Confining the equilibrium size of ¹A₁ in two electrons on four charges 2/3 (butterfly)

Two electrons move in the continuum around fixed point charges: two equilateral triangles of side R share the edge X(1)–X(2) and have their tips at X(3) and X(4), with a dihedral angle of 120°. In atomic units Ĥ = h₁ + h₂ + 1/r₁₂ + C/R, with h = −∇²/2 − (2/3)/r_X(1) − (2/3)/r_X(2) − (2/3)/r_X(3) − (2/3)/r_X(4). Here C/R is the centres' exact repulsion, so C is 5·(4/9)/1 + (4/9)/1.5 ≈ 2.519. The point group is C2v, with X(1) at (0.50, 0, −0.22)R, X(2) at (−0.50, 0, −0.22)R, X(3) at (0, 0.75, 0.22)R and X(4) at (0, −0.75, 0.22)R. E(R) is the lowest level in ¹A₁ (totally symmetric). Where is its minimum, with the shape held fixed?

Bounds are rounded outwards (lower ones down, upper ones up), C is rounded down in the bound for small R, and each chord's constant term comes from its rounded slope. Gaps and percentages come from the printed numbers, and the gaps are rounded up.

At each size, h is replaced by certified lower bounds on its levels, and 1/r₁₂ by the smaller (Q r₁₂ Q)⁻¹ on a set Q of orbital pairs. That is Bazley's lower bound on E, and it also gives a ρ below the next level. A normalized ψ of K correlated Gaussians gives the upper bound λ, with residual r = (Ĥ − λ)ψ. For a shift c that makes Ĥ + c positive, (Ĥ − E)(Ĥ − ρ)/(Ĥ + c) ≥ 0. This weighted form of Temple's inequality puts E within the gap μ(ρ + c)/(ρ − λ) of λ, for a certified μ ≥ ⟨r|(Ĥ + c)⁻¹|r⟩, rounded up far enough to cover the rounding of λ. An uncertified scan with a small basis locates the well and guides the choice of sizes. At R = 1.84, where ρ = −0.318 and c = 2.612:

K | λ | weighted gap
8 | −0.8313 | 0.00569·2.294/0.5133 ≤ 0.0255
16 | −0.83354 | 0.00127·2.294/0.51554 ≤ 0.00566
32 | −0.833982 | 0.000204·2.294/0.515982 ≤ 0.000907
64 | −0.834054 | 2.49×10⁻⁵·2.294/0.516054 ≤ 0.000111
128 | −0.8340627 | 3.05×10⁻⁶·2.294/0.5160627 ≤ 0.0000136
256 | −0.83406369 | 5.15×10⁻⁷·2.294/0.51606369 ≤ 0.00000229

The well's lowest upper bound is U = −0.83406369, at R = 1.84. Other sizes, each with its own c, can do with fewer Gaussians where they lie well above that:

R | Bazley | ρ | K | λ | weighted gap | best lower bound L | seconds
0.7 | −0.0996 | 0.951 | 8 | −0.0551 | 0.00795·4.954/1.0061 ≤ 0.0392 | −0.0943 | 7.8
1.35 | −0.8046 | −0.118 | 16 | −0.78110 | 0.00111·2.917/0.66310 ≤ 0.00489 | −0.78599 | 8.0
1.73 | −0.8490 | −0.288 | 64 | −0.832235 | 2.55×10⁻⁵·2.397/0.544235 ≤ 0.000113 | −0.832348 | 16
1.818 | −0.8501 | −0.312 | 256 | −0.83398563 | 5.61×10⁻⁷·2.323/0.52198563 ≤ 0.00000250 | −0.83398813 | 110
1.836 | −0.8495 | −0.317 | 256 | −0.83405914 | 4.73×10⁻⁷·2.312/0.51705914 ≤ 0.00000212 | −0.83406126 | 120
1.84 | −0.8497 | −0.318 | 256 | −0.83406369 | 5.15×10⁻⁷·2.294/0.51606369 ≤ 0.00000229 | −0.83406598 | 120
1.849 | −0.8499 | −0.320 | 256 | −0.83405879 | 4.71×10⁻⁷·2.298/0.51405879 ≤ 0.00000211 | −0.83406090 | 140
1.87 | −0.8497 | −0.343 | 256 | −0.83396797 | 5.26×10⁻⁷·2.001/0.49096797 ≤ 0.00000215 | −0.83397012 | 130
1.97 | −0.8471 | −0.356 | 64 | −0.832169 | 2.84×10⁻⁵·1.936/0.476169 ≤ 0.000116 | −0.832285 | 14
2.5 | −0.8136 | −0.424 | 32 | −0.80080 | 0.000240·1.619/0.37680 ≤ 0.00104 | −0.80184 | 8.4
5.5 | −0.5982 | −0.516 | 8 | −0.5904 | 0.0104·1.177/0.0744 ≤ 0.1646 | −0.5982 | 5.5
12 | −0.4865 | −0.479 | 8 | −0.476 | no bound | −0.4865 | 5.1

Scaling lengths by R turns R²Ĥ into a kinetic energy plus R times a fixed potential, so R²E is concave and lies above its chords. Between sizes a and b, R²(E − U) is therefore at least its own chord less |U|(R − a)(b − R). Give each size with L > U the reach w = R√((L − U)/|U|), rounded down. By Cauchy–Schwarz, E stays above U between two sizes whose reaches add up to more than the step between them:

R | L − U | w | w + next w, against the step
0.7 | 0.73976369 | 0.659 | 0.983 > 0.65
1.35 | 0.04807369 | 0.324 | 0.4024 > 0.38
1.73 | 0.00171569 | 0.0784 | 0.0957 > 0.088
1.818 | 0.00007556 | 0.0173 | 0.02043 > 0.018
1.836 | 0.00000243 | 0.00313 | —
1.84 | −0.00000229 | no reach | —
1.849 | 0.00000279 | 0.00338 | 0.02318 > 0.021
1.87 | 0.00009357 | 0.0198 | 0.1107 > 0.1
1.97 | 0.00177869 | 0.0909 | 0.5819 > 0.53
2.5 | 0.03222369 | 0.491 | 3.411 > 3
5.5 | 0.23586369 | 2.92 | 10.66 > 6.5
12 | 0.34756369 | 7.74 | —

For small R, uniting the centres and dropping the electrons' repulsion (1s², charge 8/3) gives E ≥ −64/9 + 2.5185/R, which is at least −0.82 up to R = 0.4. Its reach there is 0.0519, and 0.7109 > 0.3 joins it to R = 0.7. For large R, the lowest level of h is above −0.3918 at R = 12 and never falls on stretching (Lieb and Simon), so from there on E ≥ −0.7836 > U. Over all R, then, E is lowest between R = 1.836 and 1.849 (±0.35%). The chords there, rounded down to R²E ≥ 2.82499394 − 3.07000420R and 2.83407522 − 3.07493968R, keep E above −0.8340660 and −0.8340688, so that minimum is in [−0.8340688, −0.83406369]. The minimum is between 0.38961924 and 0.3896244 below separated centres with one 1s electron on a charge 2/3 and one 1s electron on another charge 2/3 (−2/9 − 2/9 = −4/9), a depth known to ±0.00066%. Other ways of breaking up, or of changing shape, may lie lower. Bazley's bounds alone first exceed U at R = 1.35 and 2.5, going outwards.